Effective mass along ∇x from the ground state's density, in a body-centred cubic lattice with space group I2₁3

In the infinite continuum, H = −∇² + (∇²√ρ)/√ρ has ground state √ρ, where

ρ = 1 − 0.1 C₁ + 0.3 C₂
C₁ = sin(x + y) + sin(x − y) + cyclic
C₂ = cos 2x + cos 2y + cos 2z

For small k along ∇x the lowest band is φ|k|². Bound φ = m/m*, which is also a mean-field condensate's superfluid fraction at this density. “+ cyclic” adds the two images, under x → y → z → x, of all the terms before it in its sum.

Bounds and percentage ranges are rounded outwards (lower limits down, upper ones up). Percentages come from the printed numbers.

For periodic u, the state √ρ exp(iκ(x + u)) has energy κ²J, where J = ⟨ρ|∇(x + u)|²⟩ is a mean over the cell. The best u is exact to order κ², so φ = min J. Subdividing the cell proves 0.05 ≤ ρ ≤ 1.95, so φ ≥ 0.05. By Cauchy–Schwarz, any conserved current also gives a lower bound. A uniform one gives φ ≥ 1/⟨1/ρ⟩ ≥ 0.74, and straight streamlines (Leggett) the mean of each line's harmonic mean, φ ≥ 0.91. At fixed x, ρ averages to 1 + 0.3 cos 2x, so the best u(x) gives the harmonic mean of that, φ ≤ 0.954.

Any u has a residual r = ∇·ρ∇(x + u), and correcting it would lower J by exactly ⟨r (−∇·ρ∇)⁻¹ r⟩. Replacing ρ there by its extremes puts the minimum between J − R/0.05 and J − R/1.95, where R = ⟨r (−∇²)⁻¹ r⟩. These 17 waves are needed, with −∇²f = tf:

wave | t | mean square
f₁ = cos x cos y | 2 | 1/4
f₂ = sin x sin z | 2 | 1/4
f₃ = sin 2x | 4 | 1/2
f₄ = cos y sin z | 2 | 1/4
f₅ = sin 2x sin y cos z | 6 | 1/8
f₆ = cos 2x cos y sin z | 6 | 1/8
f₇ = sin x cos 2y sin z | 6 | 1/8
f₈ = cos x sin 2y cos z | 6 | 1/8
f₉ = cos x cos y cos 2z | 6 | 1/8
f₁₀ = sin x sin y sin 2z | 6 | 1/8
f₁₁ = sin 2x cos 2y | 8 | 1/4
f₁₂ = sin 2x cos 2z | 8 | 1/4
f₁₃ = cos 3x cos y | 10 | 1/4
f₁₄ = sin 3x sin z | 10 | 1/4
f₁₅ = cos x cos 3y | 10 | 1/4
f₁₆ = sin x sin 3z | 10 | 1/4
f₁₇ = sin 4x | 16 | 1/2

∇x·∇C₁ = 2 f₁ − 2 f₂ and ∇x·∇C₂ = −2 f₃. So u = 0 has r = −0.2 f₁ + 0.2 f₂ − 0.6 f₃ and R = 0.2²×(1/4)/2 + 0.2²×(1/4)/2 + 0.6²×(1/2)/4 ≈ 0.05500, giving −0.100 ≤ φ ≤ 0.972, which gains nothing from below. Next vary u in f₁, f₂ and f₃.

−∇·(C₁∇f₁) = f₃ + f₄ + 3 f₆ + 3 f₈ + 2 f₁₁
−∇·(C₂∇f₁) = 2 f₉ + 2 f₁₃ + 2 f₁₅
−∇·(C₁∇f₂) = f₃ + f₄ − 3 f₆ + 3 f₁₀ − 2 f₁₂
−∇·(C₂∇f₂) = 2 f₇ + 2 f₁₄ + 2 f₁₆
−∇·(C₁∇f₃) = 2 f₁ + 2 f₂ + 8 f₅ − 6 f₁₃ + 6 f₁₄
−∇·(C₂∇f₃) = 4 f₁₁ + 4 f₁₂ + 4 f₁₇

With coefficients c₁, c₂ and c₃, J = 1 + 0.1 c₁ − 0.1 c₂ + 0.6 c₃ + 0.5 c₁² − 0.1 c₁c₃ + 0.5 c₂² − 0.1 c₂c₃ + 2 c₃². Near its minimum, u = −0.12 f₁ + 0.08 f₂ − 0.15 f₃ has J ≈ 0.9448 and
r = 0.01 f₁ + 0.01 f₂ − 0.004 f₃ − 0.004 f₄ − 0.12 f₅ − 0.06 f₆ − 0.048 f₇ − 0.036 f₈ + 0.072 f₉ + 0.024 f₁₀ + 0.156 f₁₁ + 0.164 f₁₂ + 0.162 f₁₃ − 0.138 f₁₄ + 0.072 f₁₅ − 0.048 f₁₆ + 0.18 f₁₇.
Then R ≈ 0.00453 (its largest parts being 22% from f₁₇, 19% from f₁₂ and 17% from f₁₁), so 0.854 ≤ φ ≤ 0.943. The best u has the symmetry of ∇x·∇ρ, and all such waves up to a cutoff give:

symmetrized waves in u | J ≤ | φ ≥ | φ ≤ | width/(1 − φ) | time
4 with t ≤ 4 | 0.945 | 0.854 | 0.943 | 145% | 0.6 ms
10 with t ≤ 6 | 0.945 | 0.862 | 0.943 | 132% | 0.4 ms
33 with t ≤ 14 | 0.941 | 0.912 | 0.940 | 46% | 0.7 ms
79 with t ≤ 26 | 0.9389 | 0.9360 | 0.9388 | 4.6% | 1 ms
190 with t ≤ 50 | 0.93860 | 0.93813 | 0.93859 | 0.75% | 2 ms
428 with t ≤ 86 | 0.938552 | 0.938477 | 0.938550 | 0.12% | 8 ms

So 1.065473 ≤ m*/m ≤ 1.065557. Second order in ρ − 1 gives 1 − 0.05500, which is provably too high, by 10% to 11% of 1 − φ.

Changing the modulation gives:

ρ | second order | certified φ
1 − 0.05 C₁ + 0.15 C₂ | 0.9863 | [0.9859, 0.9860]
1 + 0.3 C₂ | 0.9550 | [0.9510, 0.9511]
1 − 0.1 C₁ | 0.9900 | [0.9898, 0.9899]